Testing a local energy checked on a grid for an inverse-square-plus-quartic potential in two dimensions

(a) A particle in two dimensions has H = −∇² + V with V = 4r⁴ + 3/r² (ħ²/2m = 1). E₀ is its lowest energy with angular momentum ℓ = 1. Writing ψ = re^(iθ)f(r) makes f a radial function in 4 dimensions, with ∇²f = f″ + 3f′/r and weight r³. Let C be the least value of Hξ/ξ at r = 1/2, 1 and 2, where ξ > 0 stands for f and has −ξ′/ξ = 5r − 3. Prove or refute the claim E₀ ≥ C.
(b) A particle in two dimensions has H = −∇² + V with V = 4r⁴ + 7/r² (ħ²/2m = 1). E₀ is its lowest energy with angular momentum ℓ = 3. Writing ψ = r³e^(3iθ)f(r) makes f a radial function in 8 dimensions, with ∇²f = f″ + 7f′/r and weight r⁷. Let C be the least value of Hξ/ξ at r = 1/2, 1 and 2, where ξ > 0 stands for f and has −ξ′/ξ = 5r − 2. Prove or refute the claim E₀ ≥ C.

Bounds are rounded outwards (lower ones down, upper ones up). Gaps and percentages come from the rounded numbers as printed.

(a) The local energy is 4r⁴ + 3/r² + (20 − 9/r) − (25r² − 30r + 9) = 4r⁴ − 25r² + 30r + 11 − 9/r + 3/r², with the values
  r = 1/2: 1/4 − 25/4 + 15 + 11 − 18 + 12 = 14
  r = 1: 4 − 25 + 30 + 11 − 9 + 3 = 14
  r = 2: 64 − 100 + 60 + 11 − 9/2 + 3/4 = 125/4
so C = 14. But at r = 3/5 it is 324/625 − 9 + 18 + 11 − 15 + 25/3 = 25972/1875, which is lower, so Barta's inequality with ξ does not give C.

For real W(r), integrating ‖f′ + Wf‖² by parts gives H = A†A + U, with A = d/dr + W and U = V + div W − W², where div W = W′ + 3W/r (it is enough to treat f that vanish near r = 0). As A†A ≥ 0, E₀ ≥ inf U, and a number lies under U if the difference can be written with no negative term. With W = kr² + br + a/r, U = (4 − k²)r⁴ − 2bkr³ − b²r² + (5k − 2ak)r + 4b − 2ab + (−a² + 2a + 3)/r², and inf U is largest near a = −0.885, b = 1.52 and k = 1.36. For W = 4r²/3 + 47r/30 − 9/(10r),
  div W = 20r/3 + 94/15 − 9/(5r²) and W² = 16r⁴/9 + 188r³/45 + 2209r²/900 − 12r/5 − 141/50 + 81/(100r²)
  U = 20r⁴/9 − 188r³/45 − 2209r²/900 + 136r/15 + 1363/150 + 39/(100r²)
  r²(U − 563/40) = 20r⁶/9 − 188r⁵/45 − 2209r⁴/900 + 136r³/15 − 2993r²/600 + 39/100 = (r − 6/5)²[(r − 3/5)²(20r²/9 + 1625r/432 + 325/432) + 71r³/1296 + 533r²/8640] + 19r⁵/3240 + 203r⁴/43200 ≥ 0
so E₀ ≥ 563/40 = 14.075. That exceeds C, so the claim is true here.

Upper bound. The mean energy of any trial state is at least E₀. The state f = r e^(−ar²/2) has ⟨rⁿ⁺²⟩/⟨rⁿ⟩ = (n + 6)/(2a), and kinetic energy 3a/2. So ⟨H⟩ = 3a/2 + 48/a² + 3a/2, which has a minimum near a = 3.17, and a = 3 gives E₀ ≤ 9/2 + 16/3 + 9/2 = 43/3 < 14.334.

A more flexible state does better. Take f = (1 + 17r²/12)φ with φ = r e^(−17r²/8), so that f′/φ = 1/r − 289r³/48. Averaging over the normalized φ², ⟨rⁿ⁺²⟩/⟨rⁿ⟩ = 2(n + 6)/17, so ⟨1/r²⟩ = 17/8, ⟨r²⟩ = 12/17, ⟨r⁴⟩ = 192/289, ⟨r⁶⟩ = 3840/4913 and ⟨r⁸⟩ = 92160/83521. Then
  norm = ⟨289r⁴/144 + 17r²/6 + 1⟩ = 4/3 + 2 + 1 = 13/3
  kinetic = ⟨83521r⁶/2304 − 289r²/24 + 1/r²⟩ = 85/3 − 17/2 + 17/8 = 527/24
  potential = ⟨289r⁸/36 + 34r⁶/3 + 4r⁴ + 289r²/48 + 17/2 + 3/r²⟩ = 2560/289 + 2560/289 + 768/289 + 17/4 + 17/2 + 51/8 = 91321/2312
and E₀ ≤ (527/24 + 91321/2312)/(13/3) < 14.183.

So 14.075 ≤ E₀ ≤ 14.183, a gap of 1.4% of the height above the bottom of the well (7.93). Numerically (uncertified) E₀ ≈ 14.1724. On the same scale the lower bound misses it by 1.2%, and the upper bounds 14.334 and 14.183 by 2.0% and 0.13%. C = 14 lies below the numerical E₀ by 2.2% of that scale.

(b) The local energy is 4r⁴ + 7/r² + (40 − 14/r) − (25r² − 20r + 4) = 4r⁴ − 25r² + 20r + 36 − 14/r + 7/r², with the values
  r = 1/2: 1/4 − 25/4 + 10 + 36 − 28 + 28 = 40
  r = 1: 4 − 25 + 20 + 36 − 14 + 7 = 28
  r = 2: 64 − 100 + 40 + 36 − 7 + 7/4 = 139/4
so C = 28. But at r = 3/2 it is 81/4 − 225/4 + 30 + 36 − 28/3 + 28/9 = 214/9, which is lower, so Barta's inequality with ξ does not give C.

Take f = φ = r³ e^(−5r²/2), so that f′/φ = 3/r − 5r. Averaging over the normalized φ², ⟨rⁿ⁺²⟩/⟨rⁿ⟩ = (n + 14)/10, so ⟨1/r²⟩ = 5/6, ⟨r²⟩ = 7/5 and ⟨r⁴⟩ = 56/25. Then
  kinetic = ⟨25r² − 30 + 9/r²⟩ = 35 − 30 + 15/2 = 25/2
  potential = ⟨4r⁴ + 7/r²⟩ = 224/25 + 35/6 = 2219/150
and E₀ ≤ 25/2 + 2219/150 = 2047/75 < 27.30. That is less than C, so the claim is false.

A valid lower bound. For real W(r), integrating ‖f′ + Wf‖² by parts gives H = A†A + U, with A = d/dr + W and U = V + div W − W², where div W = W′ + 7W/r (it is enough to treat f that vanish near r = 0). With W = br + a, U = 4r⁴ − b²r² − 2abr + 8b − a² + 7a/r + 7/r², and inf U is largest near a = −3.05 and b = 5.31. For W = 21r/4 − 3,
  div W = 42 − 21/r and W² = 441r²/16 − 63r/2 + 9
  U = 4r⁴ − 441r²/16 + 63r/2 + 33 − 21/r + 7/r²
  r²(U − 401/15) = 4r⁶ − 441r⁴/16 + 63r³/2 + 94r²/15 − 21r + 7 = (r − 2/3)²[(r − 5/4)²(4r² + 46r/3 + 9263/963) + (3625/15408)(r − 67/75)²] + (1/4)(r − 392/405)² + 419/164025 ≥ 0
so E₀ ≥ 401/15 > 26.73.

So 26.73 ≤ E₀ ≤ 27.30, a gap of 3.5% of the height above the bottom of the well (16.1). Numerically (uncertified) E₀ ≈ 27.109. On the same scale the lower bound misses it by 2.4%, and the upper by 1.2%. C = 28 lies above the numerical E₀ by 5.5% of that scale.